Extinction rate of an epidemic with temporary immunity

Each site of an infinite chain is empty (0) or holds a particle (infected, I, or recovered and immune, R). Strings of adjacent sites change as follows:
I → R at rate 1
R → 0 at rate 1
I0 → II and 0I → II at rate 0.25 each
Bound the gap α above the empty state: the supremum of the rates at which the mean particle number decays exponentially from every finite start.

Bounds are rounded outwards (lower ones down, upper ones up). Percentages come from the printed bounds.

Let [w] count the occurrences of a pattern w, with * for any site, and let a prime denote the expected rate of change. Empty sites can be eliminated, as in [I0] = [I] − [II] − [IR]. Then
[I]′ = −0.5[I] − 0.5[II] − 0.25[IR] − 0.25[RI]
[R]′ = [I] − [R]
[II]′ = 0.5[I] − 2.5[II] − 0.25[IR] − 0.25[RI] + 0.5[I*I] − 0.5[III] − 0.5[IRI]
[IR]′ = [II] − 2[IR] + 0.25[I*R] − 0.25[IIR] − 0.25[IRR]
[RI]′ = [II] − 2[RI] + 0.25[R*I] − 0.25[RII] − 0.25[RRI]

Lower bounds. These equations need not close. It is enough to find a combination F, at least a multiple of the particle number, with F′ ≤ −γF in every finite configuration; then α ≥ γ.
- F = 50[I] + [R] has F′ = −24[I] − [R] − 25[II] − 12.5[IR] − 12.5[RI]. On the configurations I, R, II, IR, RI, RR, −F′/F is 0.48, 1.00, 0.73, 0.74, 0.74, 1.00. In general −F′ − 0.48F = 0.52[R] + 25[II] + 12.5[IR] + 12.5[RI] ≥ 0, so α ≥ 0.48.
- F = 50[I] + [R] − 20[II] − 6[IR] − 6[RI] = 30[I] + [R] + 6[0I] + 14[I0] + 8[IR] has F′ = −34[I] − [R] + 13[II] + 4.5[IR] + 4.5[RI] − 10[I*I] − 1.5[I*R] + 10[III] + 1.5[IIR] + 10[IRI] + 1.5[IRR] − 1.5[R*I] + 1.5[RII] + 1.5[RRI]. On the configurations I, R, II, IR, RI, RR, −F′/F is 0.68, 1.00, 0.69, 0.68, 0.68, 1.00. In general −F′ − 0.66F = 0.26[R] + 0.54[0I] + 0.08[0R] + 0.46[I0] + 1.2[II] + 0.08[RR] + 10[I0I] + 1.5[I0R] + 1.5[R0I] ≥ 0, so α ≥ 0.66.

Upper bounds. Ending the process once its particles span more than 2 sites only speeds the decay. The shapes I, R, II, IR, RI, RR then have the generator G = [[−1.5,1,0.5,0,0,0], [0,−1,0,0,0,0], [0,0,−2.5,1,1,0], [1,0,0,−2.25,0,1], [1,0,0,0,−2.25,1], [0,2,0,0,0,−2]]. The vector f = (33, 0, 34, 26, 26, 0) has −Gf = (32.5, 0, 33, 25.5, 25.5, 0) ≤ 0.985f, so α ≤ 0.985. Widths 1, 2, 3, 5, 7 with f optimized (except at width 2) give 1.00, 0.985, 0.800, 0.718, 0.7078 (the last in 2 s).

An F with F′ ≥ −γF likewise gives α ≤ γ. Linear programs over the patterns up to each length, verified in integers, give:
length | α ≥ | α ≤ | seconds
1 | 0.498 | 1.00 | 0.2
2 | 0.7016 | 0.803 | 0.2
3 | 0.7047 | 0.739 | 0.2
4 | 0.7047 | 0.718 | 0.6
5 | 0.7047 | 0.7101 | 7

So 0.7047 ≤ α ≤ 0.7078, a width of 0.44% of the upper bound. Counts of single sites reach 70% of the upper bound.